Closed-form bounds for a C₂₄H₁₈ hydrocarbon with four hexagons in the Hubbard model

The molecule is C₂₄H₁₈, with the SMILES C(C1=CC=CC=C1)=C1C=CC(=CC2=CC=CC3=CC=CC=C23)C=C1. Its 24 carbons, numbered in that order, have one π orbital each, and the 27 bonds are 1–2–…–7, 8–9–…–22, 23–24, 1–8, 2–7, 8–24, 11–23, 13–22 and 17–22. The Hamiltonian is H = −t Σ hᵢⱼ + U Σ nᵢ↑nᵢ↓, where hᵢⱼ = Σσ (c†ᵢσ cⱼσ + h.c.) hops along a bond. Here t = 1 and U = 3, so energies are in units of t.

We bracket E₀, the lowest energy of this finite lattice model with 24 π electrons, from the bond graph and its spectrum. Working figures are rounded, while bounds come from interval arithmetic.

Bounds are rounded outwards (lower ones down, upper ones up), and working figures to the nearest. Gaps and percentages come from the printed bounds.

The graph is bipartite, with the 12 atoms 1, 3, 5, 7, 9, 11, 13, 15, 17, 19, 21 and 24 on one sublattice and 12 on the other, so by Lieb's theorem the ground state has spin 0. Its adjacency matrix A has no zero eigenvalues, and the eigenvalues are ±x, where y = x² solves y¹² − 27y¹¹ + 315y¹⁰ − … + 36 = 0. So x = 2.39038, 2.24909, 2.06033, 1.73205, 1.54488, 1.35069, 1.09196, 1 (three times), 0.73807 and 0.18596. Dropping the repulsion gives E₀ ≥ −2Σx ≥ −32.687.

At half filling the repulsion equals 1.5Σ(nᵢ − 1)². Give each atom all of its repulsion and half of each hop. Its d neighbours act as one orbital with hopping √d/2, so that star's lowest energy is 0.75 − √(0.5625 + d). With 18 of degree 2 and six of degree 3, E₀ ≥ −18×0.8508 − 6×1.1375 = −22.1394.

Langer and Mattis's bound splits H − 18 by spin, into two copies of Tσ + 0.75Σsᵢ(nᵢσ − ½), where Tσ is one spin's hopping and sᵢ = 2nᵢ,−σ − 1 = ±1 is conserved. With s the diagonal matrix of those signs, each is at least −½tr√(A² + 0.5625 − 0.75(As + sA)). Changing sign on one sublattice reverses only the last term, so by concavity it can be dropped:
E₀ ≥ 18 − tr√(A² + 0.5625) ≈ 18 − 2(2.5053 + 2.3708 + 2.1926 + 1.8875 + 1.7173 + 1.5449 + 1.3247 + 3×1.2500 + 1.0523 + 0.7727) = −20.2362, and the certified bound is E₀ ≥ −20.237.

Counting closed walks avoids the eigenvalues. From tr A² = 54, Jensen's inequality gives E₀ ≥ 18 − 24√(9/4 + 0.5625) ≥ −22.250. The graph has 27 bonds, 36 two-bond paths, 47 three-bond paths, six three-armed stars and four 6-cycles, so tr A⁴ = 2×27 + 4×36 = 198 and tr A⁶ = 2×27 + 12×36 + 6×47 + 12×6 + 12×4 = 888. The Gauss rule with these moments of y = x² has nodes at the roots of 51y² − 295y + 243, 0.9948 and 4.7895, with weights 16.0614 and 7.9386. It can only overestimate √(y + 0.5625), whose fourth derivative is negative, so E₀ ≥ −20.409, which recovers 91% of the 2.013 that Jensen lost.

For upper bounds, let the two spins fill the negative levels of −A with opposite staggered potentials ±Δ. At Δ = 0.9, with ω = √(x² + Δ²), each eigenvalue ±x contributes −x²/ω to the hopping energy and Δ/ω to the total staggered moment.

x | eigenvalues | ω | x²/ω | Δ/ω
2.39038 | 2 | 2.554 | 2.237 | 0.352
2.24909 | 2 | 2.422 | 2.089 | 0.372
2.06033 | 2 | 2.248 | 1.888 | 0.400
1.73205 | 2 | 1.952 | 1.537 | 0.461
1.54488 | 2 | 1.788 | 1.335 | 0.503
1.35069 | 2 | 1.623 | 1.124 | 0.555
1.09196 | 2 | 1.415 | 0.843 | 0.636
1.00000 | 6 | 1.345 | 0.743 | 0.669
0.73807 | 2 | 1.164 | 0.468 | 0.773
0.18596 | 2 | 0.919 | 0.038 | 0.979

The hopping energy is −27.576, and the moment per atom is m = 0.5865. Each atom's double occupancy is (1 − mᵢ²)/4, and uneven moments only lower the total, so this spin-density wave's repulsion is at most 18(1 − m²) ≈ 11.808, and E₀ ≤ −15.767. A self-consistent unrestricted determinant reaches −15.819, with |n↑ − n↓| = 0.67 (1), 0.66 (12), 0.61 (16), 0.60 (9, 14, 24), 0.59 (3, 7, 10, 18, 23), 0.58 (21), 0.57 (5, 15, 19, 20), 0.56 (4, 6), 0.49 (13), 0.48 (8, 11), 0.47 (2, 22) and 0.46 (17) on the atoms in brackets.

The free determinant Φ can also be mixed with Σ(nᵢ↑ − ½)(nᵢ↓ − ½)Φ. Φ's bond orders pᵢⱼ = (sign A)ᵢⱼ are 0.489 (1–2), 0.642 (1–8), 0.578 (2–3), 0.688 (3–4), 0.650 (4–5), 0.494 (8–9), 0.783 (9–10), 0.498 (10–11), 0.631 (11–12), 0.522 (12–13), 0.612 (13–14), 0.477 (13–22), 0.639 (14–15), 0.697 (15–16), 0.546 (16–17), 0.557 (17–18), 0.527 (17–22), 0.718 (18–19), 0.612 (19–20), 0.708 (20–21) and 0.584 (21–22) up to symmetry. Before rounding, they have Σp⁴ = 4.217 over all pairs and Σp³ = 6.383 over bonds. By Wick's theorem the new state has norm² v = (24 + 2×4.217)/16 = 2.027, and lies (32.687 + 2×6.383)/(4v) = 5.606 above Φ. This two-state mixture has about −14.687 + 2.803 − √(2.803² + 9v), and gives E₀ ≤ −16.992.

A product of singlets puts the six-electron ground state on the hexagons {2, 3, 4, 5, 6, 7}, {8, 9, 10, 11, 23, 24} and {13, 14, 15, 16, 17, 22} (at most −4.4333 each) and the two-electron one on 18–19 and 20–21 (1.5 − √6.25 = −1.0000 each), and leaves one electron on each of atoms 1 and 12. The other seven bonds average to zero, so E₀ ≤ −15.299.

With the two-state mixture, −20.237 ≤ E₀ ≤ −16.992, a gap of 19% of that state's binding energy from separate atoms. Redoing the closed-form constructions at other U, with Δ retuned (to 0, the free determinant, for U ≤ 1), gives:

U | E₀ ≥ | ≤ spin-density wave | ≤ two-state mixture | ≤ product of singlets | gap to the best of these
0.5 | −29.897 | −29.686 | −29.775 | −25.356 | 0.41%
1 | −27.468 | −26.686 | −27.027 | −22.926 | 1.6%
2 | −23.427 | −20.721 | −21.879 | −18.700 | 7.1%
4 | −17.694 | −12.468 | −12.231 | −12.662 | 40%
8 | −11.423 | −6.606 | 6.386 | −7.088 | 61%
16 | −6.409 | −3.356 | 43.164 | −3.673 | 74%